The spinless Salpeter equation for two quarks of mass 0.25 GeV in a Cornell potential with a Gaussian contact term

In the continuum in three dimensions (ħ = c = 1, r in GeV⁻¹), H = 2√(p² + 0.0625) + V(r), with V = −0.5/r + 0.18r + 0.2e^(−r²). Bound the lowest level E for ℓ = 0, 1 and 2. Gaps are relative to the kinetic energy, without the rest mass.

Bounds are rounded outwards (lower ones down, upper ones up). Gaps and other percentages come from the printed numbers.

Two local substitutes for the root give lower bounds. One is Herbst's inequality, which in the sector ℓ is |p| ≥ C/r with C = 2Γ(ℓ/2 + 1)²/Γ(ℓ/2 + ½)². It's applied after √(p² + 0.0625) ≥ s|p| + 0.25√(1 − s²) for any s in [0, 1]. The other uses that the square root is operator monotone: for any φ(r), 0.0625 + p² ≥ M = 0.0625 + φ′ + (2ℓ + 2)φ/r − φ², so H ≥ V + 2√M if M ≥ 0. From above, the root lies below each tangent (0.0625 + p² + μ²)/(2μ), which gives a Schrödinger operator, and Ritz's method can take it exactly in momentum space. All bounds are proved in interval arithmetic. Brackets show the gap to the best bound on the other side.

For ℓ = 0, where the kinetic energy is about 0.517 (uncertified):
- With C = 2/π and s = 0.82, V + 1.64C/r ≥ 0.6335, with its minimum at r ≈ 1.9, and the mass adds about 0.2862, so E ≥ 0.919 (76%).
- φ = 0.5/r gives M = 0.25/r² + 0.0625 and E ≥ 0.790 (101%), tightest at r ≈ 1.5.
- φ = 0.144/r + 0.201r e^(−0.2r) gives M = 0.123264/r² + 0.0625 + 0.545112e^(−0.2r) − 0.0402r e^(−0.2r) − 0.040401r²e^(−0.4r) and E ≥ 1.263 (9.9%), tightest at r ≈ 0.62, 1.5 and 3.7.
- φ = 0.08/r + 0.2109r e^(−0.2r) + 0.11e^(−r) gives M = 0.0736/r² + 0.0625 + 0.598956e^(−0.2r) − 0.04218r e^(−0.2r) − 0.04447881r²e^(−0.4r) + 0.2024e^(−r)/r − 0.11e^(−r) − 0.046398r e^(−1.2r) − 0.0121e^(−2r) and E ≥ 1.270 (8.5%), tightest at r ≈ 1.5 and 4.1.
- The best φ solves a Klein–Gordon problem: a validated node count shows 0.0625 + p² ≥ max(1.277 − V, 0)²/4, so E ≥ 1.277 (7.1%).
- The nonrelativistic tangent μ = 0.25 adds 0.5 to the level of p²/0.25 + V, at most 1.0332, so E ≤ 1.534 (50%).
- The tangent μ = 0.5 adds 0.625 to the level of p²/0.5 + V, at most 0.7490, so E ≤ 1.374 (19%).
- The radial function e^(−0.51r) has ⟨V⟩ ≈ 0.2910 and ⟨p²⟩ = 0.2601, so Jensen's inequality would put its kinetic term below 1.1360. Its momentum density, ∝ p²/(p² + 0.2601)⁴, gives about 1.0289, so E ≤ 1.320 (8.3%).
- Polynomials of 4, 6 and 8 terms times e^(−r) give E ≤ 1.31474, 1.31404 and 1.31395 (1.8 s).
So 1.277 ≤ E ≤ 1.31395, a gap of 7.1%. The last Ritz step gained 0.24% of that.

For ℓ = 1, where the kinetic energy is about 0.652 (uncertified):
- With C = π/2 and s = 0.88, V + 1.76C/r ≥ 1.2769, with its minimum at r ≈ 3.5, and the mass adds about 0.2375, so E ≥ 1.514 (44%).
- φ = 1.5/r gives M = 2.25/r² + 0.0625 and E ≥ 1.479 (50%), tightest at r ≈ 3.4.
- φ = 0.05/r + 0.24r e^(−0.2r) gives M = 0.1475/r² + 0.0625 + 1.176e^(−0.2r) − 0.048r e^(−0.2r) − 0.0576r²e^(−0.4r) and E ≥ 1.732 (11%), tightest at r ≈ 4.7.
- φ = 0.053/r + 0.184r e^(−0.2r) + 10.3r/(400 + r²) gives M = 0.156191/r² + 0.0625 + 0.900496e^(−0.2r) − 0.0368r e^(−0.2r) − 0.033856r²e^(−0.4r) + 50.4082/(400 + r²) − 3.7904r²e^(−0.2r)/(400 + r²) − 126.69r²/(400 + r²)² and E ≥ 1.769 (5.2%), tightest at r ≈ 0.64 and 4.3.
- The best φ gives E ≥ 1.786 (2.6%).
- The nonrelativistic tangent μ = 0.25 adds 0.5 to the level of p²/0.25 + V, at most 1.6087, so E ≤ 2.109 (50%).
- The tangent μ = 0.58 adds about 0.6878 to the level of p²/0.58 + V, at most 1.1619, so E ≤ 1.850 (9.8%).
- The radial function r e^(−0.57r) has ⟨V⟩ ≈ 0.6492 and ⟨p²⟩ = 0.3249, so Jensen's inequality would put its kinetic term below 1.2449. Its momentum density, ∝ p⁴/(p² + 0.3249)⁶, gives about 1.1642, so E ≤ 1.814 (4.3%).
- Polynomials of 4, 6 and 8 terms times r e^(−0.8r) give E ≤ 1.80311, 1.80306 and 1.80306 (1.8 s).
So 1.786 ≤ E ≤ 1.80306, a gap of 2.6%. The last Ritz step gained under 0.1% of that.

For ℓ = 2, where the kinetic energy is about 0.792 (uncertified):
- With C = 8/π and s = 0.91, V + 1.82C/r ≥ 1.7253, with its minimum at r ≈ 4.8, and the mass adds about 0.2073, so E ≥ 1.932 (30%).
- φ = 2.5/r gives M = 6.25/r² + 0.0625 and E ≥ 1.915 (32%), tightest at r ≈ 4.7.
- φ = 0.5/r + 0.135r e^(−0.1r) gives M = 2.25/r² + 0.0625 + 0.81e^(−0.1r) − 0.0135r e^(−0.1r) − 0.018225r²e^(−0.2r) and E ≥ 2.114 (7.3%), tightest at r ≈ 4.4.
- φ = 0.09/r + 0.217r e^(−0.1r) − 0.037r e^(−0.05r) gives M = 0.4419/r² + 0.0625 − 0.25234e^(−0.05r) + 0.00185r e^(−0.05r) + 1.47994e^(−0.1r) − 0.0217r e^(−0.1r) − 0.001369r²e^(−0.1r) + 0.016058r²e^(−0.15r) − 0.047089r²e^(−0.2r) and E ≥ 2.152 (2.5%), tightest at r ≈ 5.8.
- The best φ gives E ≥ 2.161 (1.4%).
- The nonrelativistic tangent μ = 0.25 adds 0.5 to the level of p²/0.25 + V, at most 2.0803, so E ≤ 2.581 (53%).
- The tangent μ = 0.65 adds about 0.7462 to the level of p²/0.65 + V, at most 1.4672, so E ≤ 2.214 (6.7%).
- The radial function r² e^(−0.64r) has ⟨V⟩ ≈ 0.8780 and ⟨p²⟩ = 0.4096, so Jensen's inequality would put its kinetic term below 1.3742. Its momentum density, ∝ p⁶/(p² + 0.4096)⁸, gives about 1.3044, so E ≤ 2.183 (2.8%).
- Polynomials of 4, 6 and 8 terms times r² e^(−r) give E ≤ 2.17195, 2.17193 and 2.17193 (1.8 s).
So 2.161 ≤ E ≤ 2.17193, a gap of 1.4%. The last Ritz step gained under 0.1% of that.

The step from ℓ = 0 to ℓ = 1 is therefore between 0.472 and 0.527 GeV.